Bazley against Temple for masses 1.2, 1 and 50 and charges −1, −1 and 3

In the 3D continuum (ħ = 1), three particles with masses 1.2, 1 and 50 and charges −1, −1 and 3 have
H = 5p₁²/12 + p₂²/2 + p₃²/100 + 1/r₁₂ − 3/r₁₃ − 3/r₂₃.
E is the bottom of the spectrum at zero total momentum.

Final and intermediate bounds are rounded outwards (lower ones down, upper ones up), with the masses around a fixed centre rounded up. Gaps come from the printed bounds.

1. Bazley's projection. Since p₃² = (p₁ + p₂)² = p₁²/5 − p₂²/4 + (5/4)(0.8p₁ + p₂)², the kinetic energy is at least that of masses 1.20 and 1.01 around a fixed centre. Without 1/r₁₂ the ground state is exp(−3.6r₁₃ − 3.03r₂₃), at −5.4 − 4.545 = −9.945, and the next level is 3.40875 higher. That alone gives E ≥ −9.945. The bare ground state has ⟨r₁₂⟩ = 3/7.2 + 3/6.06 − (3·3.6² + 7·3.6·3.03 + 3·3.03²)/(2·6.63³) ≤ 0.6668, so by Cauchy–Schwarz 1/r₁₂ is at least 1/0.6668 times its projector. That lifts this one state and leaves the next level where it is.
E ≥ −9.945 + min(1/0.6668, 3.40875) ≥ −8.446. It also shows that H's second level is at least −6.537.

2. Unscreened exponents. For ψ = exp(−3.52r₁₃ − 2.94r₂₃),
Hψ/ψ = −1454221/150000 + 7/(1875r₁₃) − 0.0012/r₂₃ + 1/r₁₂ − 0.206976·cos θ, with θ the angle at 3.
1/r₁₃ has mean and standard deviation 3.52, and 1/r₂₃ has 2.94; cos θ has mean 0 and variance 1/3. These are independent. Particle 2's cloud has the potential 1/r − (2.94 + 1/r)e^(−5.88r), and ⟨1/r₁₂²⟩ = ∫k dk/((1 + k²/49.5616)(1 + k²/34.5744))².
⟨1/r₁₂⟩ = 3.52·2.94·(3.52² + 3·3.52·2.94 + 2.94²)/6.46³ ≈ 1.99925
⟨1/r₁₂²⟩ = 2·10.3488²·21.034/3.7468² − 8·10.3488⁴·ln(3.52/2.94)/3.7468³ ≈ 6.83254, so Var(1/r₁₂) ≈ 2.8355
⟨1/(r₁₂r₁₃)⟩ = 3.52²·2.94·9.4/6.46² ≈ 8.20532, so their covariance is about 1.1680
⟨1/(r₁₂r₂₃)⟩ = 2.94²·3.52·9.98/6.46² ≈ 7.27617, so their covariance is about 1.3984
⟨cos θ/r₁₂⟩ = 10.3488²/6.46³ ≈ 0.39727
H's mean is −1454221/150000 + (7/1875)·3.52 − 0.0012·2.94 + 1.99925, between −7.686 and −7.685, so E ≤ −7.685. Its variance, about ((7/1875)·3.52)² + (0.0012·2.94)² + 0.206976²/3 + 2.8355 + (14/1875)·1.1680 − 0.0024·1.3984 − 0.413952·0.39727, is at most 2.691.
Temple's inequality, mean − variance/(second level − mean), gives E ≥ −7.686 − 2.691/(7.685 − 6.537) ≥ −10.031.

3. Screened exponents. For ψ = exp(−3.3r₁₃ − 2.5r₂₃),
Hψ/ψ = −7.8339 − 0.184/r₁₃ − 0.45/r₂₃ + 1/r₁₂ − 0.165·cos θ.
1/r₁₃ has mean and standard deviation 3.3, and 1/r₂₃ has 2.5.
⟨1/r₁₂⟩ = 3.3·2.5·(3.3² + 3·3.3·2.5 + 2.5²)/5.8³ ≈ 1.771252
⟨1/r₁₂²⟩ = 2·8.25²·17.14/4.64² − 8·8.25⁴·ln(3.3/2.5)/4.64³ ≈ 5.374777, so Var(1/r₁₂) ≈ 2.2374
⟨1/(r₁₂r₁₃)⟩ = 3.3²·2.5·8.3/5.8² ≈ 6.717227, so their covariance is about 0.87210
⟨1/(r₁₂r₂₃)⟩ = 2.5²·3.3·9.1/5.8² ≈ 5.579295, so their covariance is about 1.1512
⟨cos θ/r₁₂⟩ = 8.25²/5.8³ ≈ 0.34884
H's mean is −7.8339 − 0.184·3.3 − 0.45·2.5 + 1.771252, between −7.795 and −7.794, so E ≤ −7.794. Its variance, about (0.184·3.3)² + (0.45·2.5)² + 0.165²/3 + 2.2374 − 0.368·0.87210 − 0.9·1.1512 − 0.33·0.34884, is at most 2.409.
Temple's inequality gives E ≥ −7.795 − 2.409/(7.794 − 6.537) ≥ −9.712.

4. Retuned exponents, aimed at Temple's bound. For ψ = exp(−3.4r₁₃ − 2.7r₂₃),
Hψ/ψ = −51901/6000 − 37/(375r₁₃) − 0.246/r₂₃ + 1/r₁₂ − 0.1836·cos θ.
1/r₁₃ has mean and standard deviation 3.4, and 1/r₂₃ has 2.7.
⟨1/r₁₂⟩ = 3.4·2.7·(3.4² + 3·3.4·2.7 + 2.7²)/6.1³ ≈ 1.876193
⟨1/r₁₂²⟩ = 2·9.18²·18.85/4.27² − 8·9.18⁴·ln(3.4/2.7)/4.27³ ≈ 6.023473, so Var(1/r₁₂) ≈ 2.5034
⟨1/(r₁₂r₁₃)⟩ = 3.4²·2.7·8.8/6.1² ≈ 7.381500, so their covariance is about 1.0024
⟨1/(r₁₂r₂₃)⟩ = 2.7²·3.4·9.5/6.1² ≈ 6.328057, so their covariance is about 1.2623
⟨cos θ/r₁₂⟩ = 9.18²/6.1³ ≈ 0.37128
H's mean is −51901/6000 − (37/375)·3.4 − 0.246·2.7 + 1.876193, between −7.774 and −7.773, so E ≤ −7.773. Its variance, about ((37/375)·3.4)² + (0.246·2.7)² + 0.1836²/3 + 2.5034 − (74/375)·1.0024 − 0.492·1.2623 − 0.3672·0.37128, is at most 2.114.
Temple's inequality gives E ≥ −7.774 − 2.114/(7.773 − 6.537) ≥ −9.485.

Result: −8.446 ≤ E ≤ −7.794. Relative to the trial state's total binding, 7.794, the gaps are 27.6% (no repulsion), 8.4% (Bazley), 28.7% (Temple, unscreened exponents), 24.6% (Temple, screened exponents) and 21.7% (Temple, retuned exponents). A large basis gives −7.849 (uncertified), 0.597 above the lower bound and 0.055 below the upper. By Eckart's inequality, the ground state's weight in exp(−3.3r₁₃ − 2.5r₂₃) is at least (7.794 − 6.537)/(8.446 − 6.537) ≥ 0.65.

Second case. Three particles with masses 1.2, 1 and 50 and charges −3/4, −1 and 3 have
H = 5p₁²/12 + p₂²/2 + p₃²/100 + 3/(4r₁₂) − 9/(4r₁₃) − 3/r₂₃.

1. Bazley's projection. Dropping p₃²/100 leaves the masses 1.2 and 1 around a fixed centre. Without 3/(4r₁₂) the ground state is exp(−2.7r₁₃ − 3r₂₃), at −3.0375 − 9/2 = −7.5375, and the next level is 2.278125 higher. That alone gives E ≥ −7.538. The bare ground state has ⟨r₁₂⟩ = 3/5.4 + 3/6 − (3·2.7² + 7·2.7·3 + 3·3²)/(2·5.7³) ≤ 0.7706, so by Cauchy–Schwarz 3/(4r₁₂) is at least (3/4)/0.7706 times its projector.
E ≥ −7.5375 + min((3/4)/0.7706, 2.278125) ≥ −6.565. It also shows that H's second level is at least −5.260.

2. Unscreened exponents. For ψ = exp(−2.64r₁₃ − 2.94r₂₃),
Hψ/ψ = −7.381932 + 0.0028/r₁₃ − 0.0012/r₂₃ + 3/(4r₁₂) − 0.155232·cos θ, with θ the angle at 3.
1/r₁₃ has mean and standard deviation 2.64, and 1/r₂₃ has 2.94; cos θ has mean 0 and variance 1/3. These are independent. Particle 2's cloud has the potential 1/r − (2.94 + 1/r)e^(−5.88r), and ⟨1/r₁₂²⟩ = ∫k dk/((1 + k²/27.8784)(1 + k²/34.5744))².
⟨1/r₁₂⟩ = 2.64·2.94·(2.64² + 3·2.64·2.94 + 2.94²)/5.58³ ≈ 1.7377045
⟨1/r₁₂²⟩ = 2·7.7616²·15.6132/1.674² − 8·7.7616⁴·ln(2.94/2.64)/1.674³ ≈ 5.1564594, so Var(1/r₁₂) ≈ 2.1368
⟨1/(r₁₂r₁₃)⟩ = 2.64²·2.94·8.52/5.58² ≈ 5.6069461, so their covariance is about 1.0194
⟨1/(r₁₂r₂₃)⟩ = 2.94²·2.64·8.22/5.58² ≈ 6.0242364, so their covariance is about 0.91539
⟨cos θ/r₁₂⟩ = 7.7616²/5.58³ ≈ 0.34674
H's mean is −7.381932 + 0.0028·2.64 − 0.0012·2.94 + (3/4)·1.7377045, between −6.075 and −6.074, so E ≤ −6.074. Its variance, about (0.0028·2.64)² + (0.0012·2.94)² + 0.155232²/3 + (9/16)·2.1368 + 0.0042·1.0194 − 0.0018·0.91539 − 0.232848·0.34674, is at most 1.132.
Temple's inequality, mean − variance/(second level − mean), gives E ≥ −6.075 − 1.132/(6.074 − 5.260) ≥ −7.466.

3. Screened exponents. For ψ = exp(−2.3r₁₃ − 2.8r₂₃),
Hψ/ψ = −11729/1875 − 431/(1500r₁₃) − 0.144/r₂₃ + 3/(4r₁₂) − 0.1288·cos θ.
1/r₁₃ has mean and standard deviation 2.3, and 1/r₂₃ has 2.8.
⟨1/r₁₂⟩ = 2.3·2.8·(2.3² + 3·2.3·2.8 + 2.8²)/5.1³ ≈ 1.575397
⟨1/r₁₂²⟩ = 2·6.44²·13.13/2.55² − 8·6.44⁴·ln(2.8/2.3)/2.55³ ≈ 4.243882, so Var(1/r₁₂) ≈ 1.7620
⟨1/(r₁₂r₁₃)⟩ = 2.3²·2.8·7.9/5.1² ≈ 4.498839, so their covariance is about 0.87543
⟨1/(r₁₂r₂₃)⟩ = 2.8²·2.3·7.4/5.1² ≈ 5.130211, so their covariance is about 0.71910
⟨cos θ/r₁₂⟩ = 6.44²/5.1³ ≈ 0.31265
H's mean is −11729/1875 − (431/1500)·2.3 − 0.144·2.8 + (3/4)·1.575397, between −6.138 and −6.137, so E ≤ −6.137. Its variance, about ((431/1500)·2.3)² + (0.144·2.8)² + 0.1288²/3 + (9/16)·1.7620 − 0.431·0.87543 − 0.216·0.71910 − 0.1932·0.31265, is at most 1.003.
Temple's inequality gives E ≥ −6.138 − 1.003/(6.137 − 5.260) ≥ −7.282.

4. Retuned exponents, aimed at Temple's bound. For ψ = exp(−2.45r₁₃ − 2.85r₂₃),
Hψ/ψ = −32177/4800 − 239/(1500r₁₃) − 0.093/r₂₃ + 3/(4r₁₂) − 0.13965·cos θ.
1/r₁₃ has mean and standard deviation 2.45, and 1/r₂₃ has 2.85.
⟨1/r₁₂⟩ = 2.45·2.85·(2.45² + 3·2.45·2.85 + 2.85²)/5.3³ ≈ 1.64494
⟨1/r₁₂²⟩ = 2·6.9825²·14.125/2.12² − 8·6.9825⁴·ln(2.85/2.45)/2.12³ ≈ 4.62321, so Var(1/r₁₂) ≈ 1.9174
⟨1/(r₁₂r₁₃)⟩ = 2.45²·2.85·8.15/5.3² ≈ 4.96344, so their covariance is about 0.93334
⟨1/(r₁₂r₂₃)⟩ = 2.85²·2.45·7.75/5.3² ≈ 5.49042, so their covariance is about 0.80234
⟨cos θ/r₁₂⟩ = 6.9825²/5.3³ ≈ 0.32749
H's mean is −32177/4800 − (239/1500)·2.45 − 0.093·2.85 + (3/4)·1.64494, between −6.126 and −6.125, so E ≤ −6.125. Its variance, about ((239/1500)·2.45)² + (0.093·2.85)² + 0.13965²/3 + (9/16)·1.9174 − 0.239·0.93334 − 0.1395·0.80234 − 0.209475·0.32749, is at most 0.9041.
Temple's inequality gives E ≥ −6.126 − 0.9041/(6.125 − 5.260) ≥ −7.172.

Result: −6.565 ≤ E ≤ −6.137. Relative to the trial state's total binding, 6.137, the gaps are 22.8% (no repulsion), 7.0% (Bazley), 21.7% (Temple, unscreened exponents), 18.7% (Temple, screened exponents) and 16.9% (Temple, retuned exponents). A large basis gives −6.169 (uncertified). By Eckart's inequality, the ground state's weight in exp(−2.3r₁₃ − 2.8r₂₃) is at least (6.137 − 5.260)/(6.565 − 5.260) ≥ 0.67.